Delsarte–Yudin bounds for 23 pure states on ℂP² with the inverse-cube repulsion 1/r³

N = 23 pure states of a system with 3 levels act as classical particles. Unit vectors x and y have the distance r = √(1 − |⟨x,y⟩|²). The energy E sums 1/r³ over all 253 pairs, and E₀ is its minimum.

Bounds are rounded outwards (lower ones down, upper ones up). Gaps come from the printed bounds, and shares of the gap are rounded so that they add up.

With t = |⟨x,y⟩|², a pair has f(t) = 1/(1 − t)^(3/2). The zonal polynomials of ℂP² are P₁ = (3t − 1)/2, P₂ = (10t² − 8t + 1)/3, P₃ = (35t³ − 45t² + 15t − 1)/4, P₄ = (126t⁴ − 224t³ + 126t² − 24t + 1)/5, … By the addition theorem, each structure factor S_k = 1 + (2/23) Σ_pairs P_k(t) is a sum of squares. For h = Σ c_k P_k,
E = 264.5 c₀ − 11.5 h(1) + Σ_pairs (f − h) + 11.5 Σ_(k≥1) c_k S_k,
so E₀ ≥ 264.5 c₀ − 11.5 h(1) if h ≤ f and c₁, c₂, … ≥ 0.

Where should h touch f? The uniform moments are ⟨t^j⟩ = 1/3, 1/6, 1/10, 1/15, … If S₁ to S_m vanished, a particle's 22 partners would have Σ t^j = 23⟨t^j⟩ − 1 = 20/3, 17/6, 13/10, 8/15, … up to j = m. Rule m, the Gauss or Radau quadrature for these sums, puts w partners at each root t of a polynomial. As f's derivatives are nonnegative, its Hermite interpolant there is an h ≤ f. Each has c_k ≥ 0, and proves E₀ ≥ 11.5 Σ w f. The last column is the rule's own 1 + Σ w P_(m+1)(t), which no real configuration can make negative. All entries are calculated from the unrounded t and w.
m | polynomial | t (w) | f(t) | lower bound | S_(m+1)
1 | 33t − 10 | 10/33 (22) | 1.719 | 434.8 | −2.7
2 | t(40t − 17) | 0 (6.31), 17/40 (15.69) | 1.000, 2.293 | 486.3 | −0.84
3 | 140t² − 76t + 5 | 0.077 (9.22), 0.466 (12.78) | 1.127, 2.565 | 496.46 | 1.8
At m = 4, the rule has a root outside (0, 1). Rule 3 has S₅ = 1.9, S₆ = −0.29, S₇ = 1.3, S₈ = 1.3, S₉ = 1.0.

For an explicit h of degree 3, round the nodes to 0.1, 0.1, 0.45, 0.45 (doubled where h is tangent). Calculated unrounded and shown to 4 decimals, f's divided differences are
order 0: 1.1712, 1.1712, 2.4516, 2.4516
order 1: 1.952, 3.6583, 6.6863
order 2: 4.8752, 8.6512
order 3: 10.7886
h = 1.1712 + 1.952(t − 0.1) + 4.8752(t − 0.1)² + 10.7886(t − 0.1)²(t − 0.45)
= 0.9762 + 2.0558t − 2.1374t² + 10.7886t³
= 2.3841 + 4.5461 P₁ + 3.5201 P₂ + 1.233 P₃.
Here f − h = (t − 0.1)²(t − 0.45)² f⁽⁴⁾(ξ)/24 ≥ 0, h(1) = 11.6833 and E₀ ≥ 496.2.

Rule 3 violates S₆ ≥ 0. Linear programs go further, with h ≤ f proved in interval arithmetic.
degree | k > 3 held at S_k ≈ 0 | nearest shells t (w) with w ≥ 0.01, uncertified | lower bound | next S_k ≤ −0.002 (k ≤ 16) | seconds
6 | 6 | 0 (1.15), 0.093 (8.26), 0.468 (12.59) | 496.72 | – | 0.03

The best of 1000 numerical descents has, numerically, 5 kinds of site (10 + 5 + 5 + 2 + 1), with t from 0 to 0.526. Its verified energy gives 496.72 ≤ E₀ ≤ 499.15. Relative to the upper bound, the gap is 13% at degree 1, 2.6% at 2, 0.54% at 3 and 0.49% at 6.

Of the remaining gap of 2.43, Σ (f − h) supplies 62.5% (all shares are uncertified, and from unrounded values). Here the trial's pairs are assigned to the relaxed optimum's nearest shell in t:
r | partners, relaxed | partners, trial | share of gap
0.729 | 12.6 | 13.04 | 53.5%
0.952 | 8.26 | 6.09 | 8.3%
1.000 | 1.15 | 2.87 | 0.7%
The S_k supply 37.5%. Forbidding P_k at degree 6 adds the last column to the relative gap. A 0 means zero within the solvers' tolerance.
k | c_k | relaxed S_k | trial S_k | share of gap | loss
1 | 4.60 | 0 | 3.0×10⁻⁷ | under 0.1% | 43%
2 | 3.62 | 0 | 0.0050 | 8.5% | 11%
3 | 1.26 | 0 | 0.0057 | 3.4% | 2.0%
4 | 0 | 1.8 | 2.1 | 0% | 0
5 | 0 | 1.7 | 1.1 | 0% | 0
6 | 0.0804 | 0 | 0.67 | 25.6% | 0.050%

No slack term can exceed the gap, so a ground state has every r ≥ 0.48 (by interval bounds on the last f − h; the trial's least is 0.688) and S₁ ≤ 2.43/(11.5c₁) ≤ 0.046.